When does the finite-range well (1 − r)² first bind in the s wave? Pointwise and averaged bounds

Take H = −∇² − g v(r) (ħ = 1, mass ½) in the continuum in three dimensions, with v(r) = (1 − r)² for r < 1 and v = 0 beyond. Bound states with ℓ = 0 appear at g = g₁, g₂, …. Write the radial function at zero energy as f, and bound g₁ by iterating from f₀ = 1. Compare the start 1 − r⁴/5, and the case of ℓ = 1.

Bounds are rounded outwards (lower ones down, upper ones up), and Temple's parameter ρ is rounded down. Errors and gaps come from the printed numbers.

Let h = Gf be the bounded solution of −h″ − 2h′/r = v f on r ≤ 1 with h′(1) = −h(1), which joins on to the radial function 1/r outside. G has a positive kernel and eigenvalues 1/gⱼ, so g₁ lies between the extremes of f/Gf for any positive f (Collatz–Wielandt). Put fₙ₊₁ = Gfₙ.

v f₀ = 1 − 2r + r²
f₁ = 1/12 − r²/6 + r³/6 − r⁴/20
f₀/f₁ has its minimum 1/(1/12) = 12 at r = 0, and has its maximum 1/(1/30) = 30 at r = 1. Indeed f₀ − 12f₁ = r²(10 − 10r + 3r²)/5 ≥ 0.
v f₁ = 1/12 − r/6 − r²/12 + r³/2 − 11r⁴/20 + 4r⁵/15 − r⁶/20
f₂ = 11/2016 − r²/72 + r³/72 + r⁴/240 − r⁵/60 + 11r⁶/840 − r⁷/210 + r⁸/1440
f₁/f₂ has its minimum (1/12)/(11/2016) = 168/11 ≈ 15.273 at r = 0, and has its maximum (1/30)/(1/504) = 84/5 = 16.8 at r = 1.
v f₂ = 11/2016 − 11r/1008 − 17r²/2016 + r³/24 − 3r⁴/80 − r⁵/90 + 17r⁶/336 − r⁷/21 + 47r⁸/2016 − 31r⁹/5040 + r¹⁰/1440
f₃ = 13/38016 − 11r²/12096 + 11r³/12096 + 17r⁴/40320 − r⁵/720 + r⁶/1120 + r⁷/5040 − 17r⁸/24192 + r⁹/1890 − 47r¹⁰/221760 + 31r¹¹/665280 − r¹²/224640
f₂/f₃ has its minimum (11/2016)/(13/38016) = 1452/91 ≈ 15.956 at r = 0, and has its maximum (1/504)/(53/432432) = 858/53 ≈ 16.189 at r = 1. Then f₄ is found in the same way, but not written out.

G is symmetric, so aᵢ₊ⱼ = ∫₀¹ r² v fᵢ fⱼ dr depends only on i + j, and each aₖ/aₖ₊₁ is a Rayleigh quotient above g₁.
a₀ = 1/3 − 1/2 + 1/5 = 1/30 ≈ 0.03333333
a₁ = 1/36 − 1/24 − 1/60 + 1/12 − 11/140 + 1/30 − 1/180 = 1/504 ≈ 0.001984127, a₀/a₁ = 84/5 = 16.8
a₂ = 53/432432 ≈ 0.0001225626, a₁/a₂ = 858/53 ≈ 16.18868
a₃ = 3613/475009920 ≈ 7.606157×10⁻⁶, a₂/a₃ = 756840/46969 ≈ 16.11361
a₄ = 7523/15926803200 ≈ 4.723484×10⁻⁷, a₃/a₄ = 2059410/127891 ≈ 16.10285

Temple's inequality needs a number ρ ≤ g₂. Here Tr G = ∫₀¹ r v dr = 1/12 ≈ 0.083333, so g₁ ≤ a₁/a₂ ≤ 16.19 gives g₂ ≥ 1/(1/12 − 1/16.19) ≥ 46.3. With ρ = 46.3, g₁ ≥ (ρaₖ₊₁ − aₖ)/(ρaₖ₊₂ − aₖ₊₁) if the numerator is positive, and k = 0 gives about 0.0585317/0.00369052. The row for fₙ gives the extremes of fₙ₋₁/fₙ, and then Temple's lower and Rayleigh's upper bound from the unrounded moments up to a₂ₙ, each pair with its relative gap.

iterate | least ratio | greatest | gap/g₁ | Temple | Rayleigh | gap/g₁
f₁ | 12.0 | 30.0 | 112% | 15.86 | 16.189 | 2.0%
f₂ | 15.27 | 16.80 | 9.5% | 16.0971 | 16.1029 | 0.036%
f₃ | 15.95 | 16.189 | 1.5% | 16.100867 | 16.100998 | 0.00081%
f₄ | 16.077 | 16.114 | 0.23% | 16.1009514 | 16.1009546 | 0.000020%

A validated node count gives 16.10095349 < g₁ < 16.10095350, and g₂ ≈ 105.0. Measured from the middle of that interval, the last step divided the least ratio's error by 6.3 and Rayleigh's by 40. Knowing g₂ ≥ 104 would raise Temple's bound at f₂ to 16.100883, and cut its error from 0.024% to 0.00044%.

Starting instead from f₀ = 1 − r⁴/5:
v f₀ = 1 − 2r + r² − r⁴/5 + 2r⁵/5 − r⁶/5
f₁ = 23/280 − r²/6 + r³/6 − r⁴/20 + r⁶/210 − r⁷/140 + r⁸/360
f₀/f₁ has its minimum 1/(23/280) = 280/23 ≈ 12.174 at r = 0, and has its maximum (4/5)/(41/1260) = 1008/41 ≈ 24.585 at r = 1. Indeed f₀ − (280/23)f₁ = r²(2100 − 2100r + 423r² − 60r⁴ + 90r⁵ − 35r⁶)/1035 ≥ 0.
v f₁ = 23/280 − 23r/140 − 71r²/840 + r³/2 − 11r⁴/20 + 4r⁵/15 − 19r⁶/420 − r⁷/60 + 11r⁸/504 − 4r⁹/315 + r¹⁰/360
f₂ = 1783/332640 − 23r²/1680 + 23r³/1680 + 71r⁴/16800 − r⁵/60 + 11r⁶/840 − r⁷/210 + 19r⁸/30240 + r⁹/5400 − r¹⁰/5040 + r¹¹/10395 − r¹²/56160
f₁/f₂ has its minimum (23/280)/(1783/332640) = 27324/1783 ≈ 15.325 at r = 0, and has its maximum (41/1260)/(1913/982800) = 31980/1913 ≈ 16.717 at r = 1.
a₀ = 1/3 − 1/2 + 1/5 − 2/35 + 1/10 − 2/45 + 1/275 − 1/150 + 1/325 = 14321/450450 ≈ 0.03179265
a₁ = 446681/233906400 ≈ 0.001909657, a₀/a₁ = 81801552/4913491 ≈ 16.64836
a₂ ≈ 0.0001180730, a₁/a₂ ≈ 16.17353
So a₁/a₂ gives g₁ ≤ 16.174, an error of 0.45% instead of 0.55%, and f₁/f₂ lies between 15.32 and 16.72, a gap of 8.7% instead of 9.5%.

For ℓ = 1, the radial function is r f, −h″ − 4h′/r = v f with h′(1) = −3h(1), and aᵢ₊ⱼ = ∫₀¹ r⁴ v fᵢ fⱼ dr. From f₀ = 1:
v f₀ = 1 − 2r + r²
f₁ = 1/36 − r²/10 + r³/9 − r⁴/28
f₀/f₁ has its minimum 1/(1/36) = 36 at r = 0, and has its maximum 1/(1/315) = 315 at r = 1.
v f₁ = 1/36 − r/18 − 13r²/180 + 14r³/45 − 451r⁴/1260 + 23r⁵/126 − r⁶/28
f₂ = 527/1058400 − r²/360 + r³/324 + 13r⁴/5040 − 7r⁵/900 + 451r⁶/68040 − 23r⁷/8820 + r⁸/2464
f₁/f₂ has its minimum (1/36)/(527/1058400) = 29400/527 ≈ 55.787 at r = 0, and has its maximum (1/315)/(13/374220) = 1188/13 ≈ 91.385 at r = 1.
a₀ = 1/5 − 1/3 + 1/7 = 1/105 ≈ 0.009523810
a₁ = 1/180 − 1/108 − 13/1260 + 7/180 − 451/11340 + 23/1260 − 1/308 = 13/124740 ≈ 0.0001042168, a₀/a₁ = 1188/13 ≈ 91.38462
a₂ = 48403/35756721000 ≈ 1.353676×10⁻⁶, a₁/a₂ = 3726450/48403 ≈ 76.98800
a₃ ≈ 1.83701262×10⁻⁸, a₂/a₃ ≈ 73.68896
a₄ ≈ 2.52619926×10⁻¹⁰, a₃/a₄ ≈ 72.71844
Tr G² = 89/396900 ≈ 0.00022424 and g₁ ≤ a₁/a₂ ≤ 76.99 allow ρ = 134. Temple's quotient at f₂ is about (1.10792×10⁻⁶)/(1.54809×10⁻⁸), so the moments give 71.56 ≤ g₁ ≤ 72.72, while f₁/f₂ lies between 55.7 and 91.4. These gaps are 1.6% and 49% of the node count's g₁ ≈ 72.25.